Effective mass along ∇y from the ground state's density, in a centred rectangular lattice with plane group c2mm

In the infinite continuum, H = −∇² + (∇²√ρ)/√ρ has ground state √ρ, where

ρ = 1 − 0.6 C₁
C₁ = cos x cos y

The coordinates are the phases of the reciprocal basis vectors, in which ∇² = ∂x² + 2∂y². For small k along ∇y the lowest band is φ|k|². Bound φ = m/m*, which is also a mean-field condensate's superfluid fraction at this density.

Bounds are rounded outwards (lower ones down, upper ones up). Percentages come from the printed numbers.

For periodic u, the state √ρ exp(iκ(y + u)) has energy κ²J, where J = ⟨ρ|∇(y + u)|²⟩ is a mean over the cell. The best u is exact to order κ², so φ = min J/2. Term by term, 0.4 ≤ ρ ≤ 1.6, so φ ≥ 0.4. By Cauchy–Schwarz, any conserved current also gives a lower bound. A uniform one gives φ ≥ 1/⟨1/ρ⟩ ≥ 0.89, and straight streamlines (Leggett) the mean of each line's harmonic mean, φ ≥ 0.90. At fixed y, ρ averages to 1, so no u(y) improves on φ ≤ 1.

Any u has a residual r = ∇·ρ∇(y + u), and correcting it would lower J by exactly ⟨r (−∇·ρ∇)⁻¹ r⟩. Replacing ρ there by its extremes puts the minimum between J − R/0.4 and J − R/1.6, where R = ⟨r (−∇²)⁻¹ r⟩. These three waves are needed, with −∇²f = tf:

wave | t | mean square
f₁ = cos x sin y | 3 | 1/4
f₂ = sin 2y | 8 | 1/2
f₃ = cos 2x sin 2y | 12 | 1/4

∇y·∇C₁ = −2 f₁. So u = 0 has r = 1.2 f₁ and R = 1.2²×(1/4)/3 ≈ 0.1200, giving 0.850 ≤ φ ≤ 0.963, which gains nothing from below. Next vary u in f₁.

−∇·(C₁∇f₁) = f₂ + (3/2) f₃

With coefficient c₁, J = 2 − 0.6 c₁ + 0.75 c₁². Near its minimum, u = 0.4 f₁ has J ≈ 1.88000 and
r = 0.24 f₂ + 0.36 f₃.
Then R ≈ 0.00630 (57% from f₂ and the rest from f₃), so 0.9321 ≤ φ ≤ 0.9381. The best u has the symmetry of ∇y·∇ρ, and all such waves up to a cutoff give:

symmetrized waves in u | J/2 ≤ | φ ≥ | φ ≤ | width/(1 − φ) | time
1 with t ≤ 3 | 0.9401 | 0.9321 | 0.9381 | 9.4% | 0.8 ms
3 with t ≤ 11 | 0.9382 | 0.9343 | 0.9372 | 4.6% | 0.7 ms
8 with t ≤ 27 | 0.936374 | 0.936315 | 0.936359 | 0.069% | 0.6 ms
18 with t ≤ 68 | 0.93634550 | 0.93634485 | 0.93634534 | 0.00077% | 0.7 ms

So 1.06798203 ≤ m*/m ≤ 1.06798260. Second order in ρ − 1 gives 1 − 0.1200/2, which is provably too high, by about 5.7% of 1 − φ. Along ∇x, φ lies in [0.9687, 0.9688], so that direction is lighter.

Changing the modulation gives:

ρ | second order | certified φ
1 − 0.3 C₁ | 0.9850 | [0.9847, 0.9848]